A local average in the hard-core lattice gas on a three-dimensional net with coordination 4

The infinite net has sites A, B and C in each cell (x,y,z). The bonds are A–B, A–C, A–C(0,1,0), A–C(0,0,−1), B–B(1,0,0), B–C(1,0,0) and their translates, where a bare letter means cell 0. Each site holds n = 0 or 1 particles. The Boltzmann weight has a factor (1 − nᵢnⱼ) for each bond and (1/4)^nᵢ for each site. Bound ⟨nᵢ⟩ on site A, averaged over the lattice's symmetries, in any periodic Gibbs state.

Bounds are rounded outwards (lower ones down, upper ones up), and the gaps between them come from the printed numbers.

Averaging over lattice symmetries keeps a state Gibbs. In a Gibbs state any finite set of free sites has Boltzmann probabilities given its boundary (the Dobrushin–Lanford–Ruelle equations), but the boundary's distribution is unknown. So any quantity's average lies between its least and greatest conditional mean, and terms that average to zero by symmetry may be added to it first. The tables give these conditional means, with one boundary state for each distinct row of means, and in each ⟨X⟩ is the wanted average. Boundary states that break an exclusion, or leave the free sites no allowed state, cannot occur and are left out.

Let site 0 = A be free, with the boundary 1 = B, 2 = C, 3 = C(0,1,0), 4 = C(0,0,−1). Take X = n₀ and Y = n₂. By symmetry ⟨X⟩ = ⟨Y⟩.
boundary | odds 0:1 | X | Y | X − (X − Y) | X − (1/6)(X − Y)
0000 | 4:1 | 1/5 | 0 | 0 | 1/6
0001 | 1:0 | 0 | 0 | 0 | 0
0100 | 1:0 | 0 | 1 | 1.000 | 1/6
X − (X − Y) is least at 0000 and 0001, so ⟨X⟩ ≥ 0. X − (1/6)(X − Y) is greatest at 0000 and 0100, so ⟨X⟩ ≤ 1/6.

Let sites 0 = A and 1 = B be free, with the boundary 2 = C, 3 = C(0,1,0), 4 = C(0,0,−1), 5 = B(1,0,0), 6 = B(−1,0,0), 7 = C(1,0,0). Take X = n₀, Y = (n₂ + n₃ + n₄ + n₇)/4 and V = n₇. By symmetry ⟨X⟩ = ⟨Y⟩ and ⟨X⟩ = ⟨V⟩.
boundary | odds 00:01:10 | X | Y | V | X − (4/9)(X − Y) + (1/9)(X − V) | X − (2/9)(X − Y) + (1/18)(X − V)
000000 | 4:1:1 | 1/6 | 0 | 0 | 1/9 | 0.139
000001 | 4:0:1 | 1/5 | 1/4 | 1 | 0.133 | 1/6
000010 | 4:0:1 | 1/5 | 0 | 0 | 0.133 | 1/6
001000 | 4:1:0 | 0 | 1/4 | 0 | 1/9 | 0.056
001001 | 1:0:0 | 0 | 1/2 | 1 | 1/9 | 0.056
011000 | 4:1:0 | 0 | 1/2 | 0 | 0.222 | 0.111
011001 | 1:0:0 | 0 | 3/4 | 1 | 0.222 | 0.111
111000 | 4:1:0 | 0 | 3/4 | 0 | 0.333 | 1/6
111001 | 1:0:0 | 0 | 1 | 1 | 0.333 | 1/6
X − (4/9)(X − Y) + (1/9)(X − V) is least at 000000, 001000 and 001001, so ⟨X⟩ ≥ 1/9. X − (2/9)(X − Y) + (1/18)(X − V) is greatest at 000001, 000010 and two other rows, so ⟨X⟩ ≤ 1/6.

Let sites 0 = A and 1 = C be free, with the boundary 2 = B, 3 = C(0,1,0), 4 = C(0,0,−1), 5 = A(0,−1,0), 6 = A(0,0,1), 7 = B(−1,0,0). Take X = (n₀ + n₁)/2 and Y = (n₃ + n₄ + n₅ + n₆)/4. By symmetry ⟨X⟩ = ⟨Y⟩.
boundary | odds 00:01:10 | X | Y | X − (2/7)(X − Y) | X − (2/17)(X − Y)
000000 | 4:1:1 | 1/6 | 0 | 0.119 | 5/34
000001 | 4:0:1 | 1/10 | 0 | 1/14 | 0.088
000010 | 4:0:1 | 1/10 | 1/4 | 0.143 | 0.118
000110 | 4:0:1 | 1/10 | 1/2 | 0.214 | 5/34
001001 | 1:0:0 | 0 | 1/4 | 1/14 | 0.029
001010 | 1:0:0 | 0 | 1/2 | 0.143 | 0.059
001110 | 1:0:0 | 0 | 3/4 | 0.214 | 0.088
011110 | 1:0:0 | 0 | 1 | 0.286 | 0.118
X − (2/7)(X − Y) is least at 000001 and 001001, so ⟨X⟩ ≥ 1/14. X − (2/17)(X − Y) is greatest at 000000 and 000110, so ⟨X⟩ ≤ 5/34.

Using every such identity gives a linear program for the boundary states' probabilities. Each row below adds one set of free sites, which replaces any that it contains. Gaps are relative to |⟨nᵢ⟩|, which is 0.120 at the last row's midpoint.
region added | unknowns | ⟨nᵢ⟩ ≥ | ⟨nᵢ⟩ ≤ | gap | time
each single site | 22 | 0.106 | 0.167 | 51% | 0.01 s
A, C | 27 | 0.106 | 0.148 | 35% | 0.01 s
C(0,0,−1), A | 63 | 0.106 | 0.127 | 18% | 0.02 s
A, B | 89 | 0.111 | 0.126 | 13% | 0.03 s
B(−1,0,0), A, C | 116 | 0.113 | 0.126 | 11% | 0.03 s
B(−1,0,0), A, B | 212 | 0.113 | 0.126 | 11% | 0.07 s
B(−1,0,0), A, B, C | 124 | 0.113 | 0.126 | 11% | 0.03 s
A, B, C, A(1,0,0), C(1,0,0) | 412 | 0.1148 | 0.1247 | 8.3% | 0.1 s
B(−1,0,0), A, B, C, A(1,0,0), C(1,0,0) | 1,124 | 0.1157 | 0.1242 | 7.1% | 2 s
B(−1,0,0), A, B, C, A(1,0,0), B(1,0,0), C(1,0,0) | 1,156 | 0.1157 | 0.1240 | 6.9% | 0.9 s

In row 7, the range is [0.000, 0.167] from one region and its own symmetries alone, [0.113, 0.137] with identities between single sites and [0.113, 0.126] with those between pairs. The largest shifts, in total variation, that each neighbour alone can cause in a site's distribution sum to as much as 4×1/5 = 0.800, so Dobrushin's criterion proves the Gibbs state unique. With the weight (1/4)^(nᵢ) changed to w^(nᵢ), row 7 gives [0.067, 0.070] at w = 1/10, [0.092, 0.098] at w = 1/6, [0.138, 0.165] at w = 2/5 and [0.158, 0.203] at w = 3/5.